The total spin of the ground state of a Heisenberg magnet on a square with a triangular roof

Site i has spin sᵢ and spin vector Sᵢ (ħ = 1). How large can the total spin of a ground state be, and how much does a larger spin cost?
  (a) H = S₁·S₂ + 2S₁·S₄ + S₁·S₅ + 2S₂·S₃ + 3S₂·S₅ + 2S₃·S₄, with spin 1/2 on sites 1, 2 and 5; 3/2 on sites 3 and 4
  (b) H = 3S₁·S₂ + S₁·S₄ + 3S₁·S₅ + S₂·S₃ + 3S₂·S₅ + S₃·S₄, with all spins 1

Bounds are rounded outwards (lower ones down, upper ones up). Percentages come from the rounded numbers as printed.

(a) First take the state with
  S₁ + S₃ (spin 2) and S₂ + S₄ (spin 2) coupled to spin 0, with scalar product −6
  S₅ᶻ = 1/2
In a group of sites at its largest spin p, Sᵢ acts as sᵢ/p times the group's spin, and an inner bond gives sᵢsⱼ. A bond between separate factors of the state gives ⟨Sᵢᶻ⟩⟨Sⱼᶻ⟩. This gives ⟨H⟩ = −3/8 + 2·(−9/8) + 2·(−9/8) + 2·(−27/8) = −93/8 = −11.625.

If the spins of two groups of sites add up to p ≥ q, the scalar product of their spin vectors is at least −q(p + 1). Over all pairs of a group with total spin S, Σ Sᵢ·Sⱼ = [S(S+1) − Σ sᵢ(sᵢ+1)]/2. Two groups of sites whose spins add up to p and q have, at total spin S, a scalar product of at least [S(S+1) − p(p+1) − q(q+1)]/2. When a block's field μ equals one of its allowed values of S, S(S+1)/2 − μS is least there. A multiplet of spin 3/2 or more has a member with Σᵢ Sᵢᶻ ≥ 3/2. On it, write H as the sum of the left sides in
  (2/3)(−S₅ᶻ) ≥ −1/3
  (2/5)[S₁·S₅ − (S₁ + S₅)ᶻ] ≥ (2/5)[(2 − 2·(3/4))/2 − 1] = −3/10
  (8/5)[S₂·S₅ − (S₂ + S₅)ᶻ] ≥ (8/5)[(2 − 2·(3/4))/2 − 1] = −6/5
  (4/15)S₁·(S₄ + S₅) ≥ −(4/15)·(1/2)·3 = −2/5
  (16/15)S₂·(S₃ + S₅) ≥ −(16/15)·(1/2)·3 = −8/5
  (4/15)[S₃·(S₂ + S₄) − (3/2)(S₂ + S₃ + S₄)ᶻ] ≥ (4/15)[(15/4 − 15/4 − 6)/2 − 9/4] = −7/5
  (16/15)[S₄·(S₁ + S₃) − (3/2)(S₁ + S₃ + S₄)ᶻ] ≥ (16/15)[(15/4 − 15/4 − 6)/2 − 9/4] = −28/5
  (2/3)[(S₁ + S₃)·(S₂ + S₄) − (S₁ + S₂ + S₃ + S₄)ᶻ] ≥ (2/3)[(2 − 2·6)/2 − 1] = −4
  (1/3)[S₁·S₂ + S₁·S₅ + S₂·S₅] ≥ (1/3)(3/4 − 3·(3/4))/2 = −1/4
  (8/3)Σᵢ Sᵢᶻ ≥ 4
The shared terms add up: −2/3 − 2/5 − 8/5 + 8/3 = 0 for S₅ᶻ; 2/5 + 4/15 + 1/3 = 1 for S₁·S₅; −2/5 − (16/15)·(3/2) − 2/3 + 8/3 = 0 for S₁ᶻ; 8/5 + 16/15 + 1/3 = 3 for S₂·S₅; −8/5 − (4/15)·(3/2) − 2/3 + 8/3 = 0 for S₂ᶻ; 4/15 + 16/15 + 2/3 = 2 for S₁·S₄, S₃·S₄; 16/15 + 4/15 + 2/3 = 2 for S₂·S₃; −(4/15)·(3/2) − (16/15)·(3/2) − 2/3 + 8/3 = 0 for S₃ᶻ, S₄ᶻ; 2/3 + 1/3 = 1 for S₁·S₂. So its energy is at least −133/12 ≥ −11.0834.

Every ground state therefore has spin 1/2, and reaching spin 3/2 costs at least −133/12 + 93/8 = 13/24 ≥ 0.5416. Numerically (uncertified) the two energies are −12.242 and −9.777, so that is 22% of the true cost.

(b) First take the state with
  S₂ + S₄ (spin 2) and S₃ coupled to spin 1 up, with scalar product −3 and ⟨S₂ᶻ⟩ = ⟨S₄ᶻ⟩ = 3/4, ⟨S₃ᶻ⟩ = −1/2
  the singlet S₁·S₅ = −2
The moments follow from a rule: if spins p and q are coupled to total spin S with Sᶻ = S, the first has the mean z component [S(S+1) + p(p+1) − q(q+1)]/(2S + 2). This gives ⟨H⟩ = 3·(−2) − 3/2 − 3/2 = −9.

A multiplet of spin 3 or more has a member with Σᵢ Sᵢᶻ ≥ 3. On it, write H as the sum of the left sides in
  (5/14)(−S₃·S₄) ≥ −5/14
  (4/7)[S₁·S₄ − (S₁ + S₄)ᶻ] ≥ (4/7)[(2 − 2·2)/2 − 1] = −8/7
  (4/7)[S₂·S₃ − (S₂ + S₃)ᶻ] ≥ −8/7
  (19/14)[S₃·S₄ − 2(S₃ + S₄)ᶻ] ≥ (19/14)[(6 − 2·2)/2 − 4] = −57/14
  (1/7)S₁·(S₂ + S₄) ≥ −(1/7)·1·3 = −3/7
  (2/7)[S₁·(S₄ + S₅) − 2(S₁ + S₄ + S₅)ᶻ] ≥ (2/7)[(6 − 2 − 6)/2 − 4] = −10/7
  (1/7)S₂·(S₁ + S₃) ≥ −3/7
  (2/7)[S₂·(S₃ + S₅) − 2(S₂ + S₃ + S₅)ᶻ] ≥ −10/7
  (19/7)[S₁·S₂ + S₁·S₅ + S₂·S₅ − (S₁ + S₂ + S₅)ᶻ] ≥ (19/7)[(2 − 3·2)/2 − 1] = −57/7
  (27/7)Σᵢ Sᵢᶻ ≥ 81/7
Here −5/14 + 19/14 = 1 for S₃·S₄; 4/7 + 1/7 + 2/7 = 1 for S₁·S₄, S₂·S₃; −4/7 − (2/7)·2 − 19/7 + 27/7 = 0 for S₁ᶻ, S₂ᶻ; −4/7 − (19/14)·2 − (2/7)·2 + 27/7 = 0 for S₄ᶻ, S₃ᶻ; 1/7 + 1/7 + 19/7 = 3 for S₁·S₂; 2/7 + 19/7 = 3 for S₁·S₅, S₂·S₅; −(2/7)·2 − (2/7)·2 − 19/7 + 27/7 = 0 for S₅ᶻ. So its energy is at least −7.

Every ground state therefore has spin at most 2, and reaching spin 3 costs at least −7 + 9 = 2. Numerically the two energies are −12.008 and −5.290, so that is 30% of the true cost.